24 electrons in a three-dimensional parabolic dot

N = 24 electrons have H = Σ½(pᵢ² + rᵢ²) + ΣV(rᵢⱼ) on ℝ³, in oscillator units, with V = 2/r for each of 276 pair distances r. This is Hooke's atom with ω = 1/4 in atomic units. E is the ground-state energy.

Bounds are rounded outwards (lower ones down, upper ones up), and the constants in the tangent bound in the safe direction. Gaps come from the printed numbers.

Filling shells gives 2 × 1.5 + 6 × 2.5 + 12 × 3.5 + 4 × 4.5 = 78 for V = 0, of which 76.5 is internal. Keeping fractions x of the internal kinetic energy and y of the trap leaves 76.5√(xy).

Tangent: convexity in r² gives 1/r ≥ 3/(2 × 3.9) − r²/(2 × 3.9³). Over 276 pairs that uses 24 × 2/3.9³ ≤ 0.80919 of the trap, so E ≥ 1.5 + 76.5√0.19081 + 828/3.9, at least 247.22.

Pairs: give them 0.4 of the kinetic energy and 0.89 of the trap, as 0.8p²/24 + 0.89r²/48 + 2/r each. Its levels are certified to be at least 0.8375 if even and 0.8423 if odd, and the Young diagram [2¹²] allows the most even pairs, (276 − 120)/2 = 78. So E ≥ 1.5 + 76.5√(0.6 × 0.11) + 78 × 0.8375 + 198 × 0.8423 ≥ 253.25. Giving them everything, as Hall and Post do, yields 252.15.

Onsager: centre a countercharge 24 on the centre of mass, ρ = 0, filling a ball of radius 3.85. Its potential is at least 36(1 − ρ²/44.4675)/3.85, and its self-energy is 345.6/3.85. Spreading each electron in a ball of radius 3.85/∛24 costs at most 0.9∛24/3.85. As field energy is positive, ΣV + 0.84112 × ½Σρᵢ² ≥ 2 × (134.649 − 16.183) up to rounding, so E ≥ 1.5 + 76.5√0.15888 + 236.932, at least 268.92.

From above, average the C(20, 4) determinants of least quanta at internal frequency Ω. By relative quanta q, with 1/r in units of √(Ω/2π):
q | pairs | ⟨1/r⟩ | product
0 | 1065/38 | 2 | 56.053
1 | 8901/76 | 4/3 | 156.158
2 | 2781/76 | 7/6 | 42.691
3 | 2775/38 | 1 | 73.026
4 | 225/19 | 11/12 | 10.855
5 | 693/76 | 5/6 | 7.599
6 | 21/76 | 25/32 | 0.216
The sum is 346.598, so the energy is 1.5 + 38.25(Ω + 1/Ω) + 276.545√Ω, and Ω = 0.38 gives E ≤ 287.17.

Relative to the shift 287.17 − 78, the gaps are 19% for the tangent, 16% for pairs and 8.7% for Onsager, so 268.92 ≤ E ≤ 287.17.

For other N:
N | free | tangent point | tangent bound | radius | Onsager | Ω | upper
12 | 32 | 3.25 | 79.15 | 3.2 | 82.82 | 0.47 | 90.65
23 | 73.5 | 3.85 | 230.34 | 3.8 | 250.04 | 0.39 | 267.35
25 | 82.5 | 3.95 | 264.53 | 3.9 | 288.32 | 0.38 | 307.52
48 | 194 | 4.8 | 776.42 | 4.75 | 870.64 | 0.31 | 912.03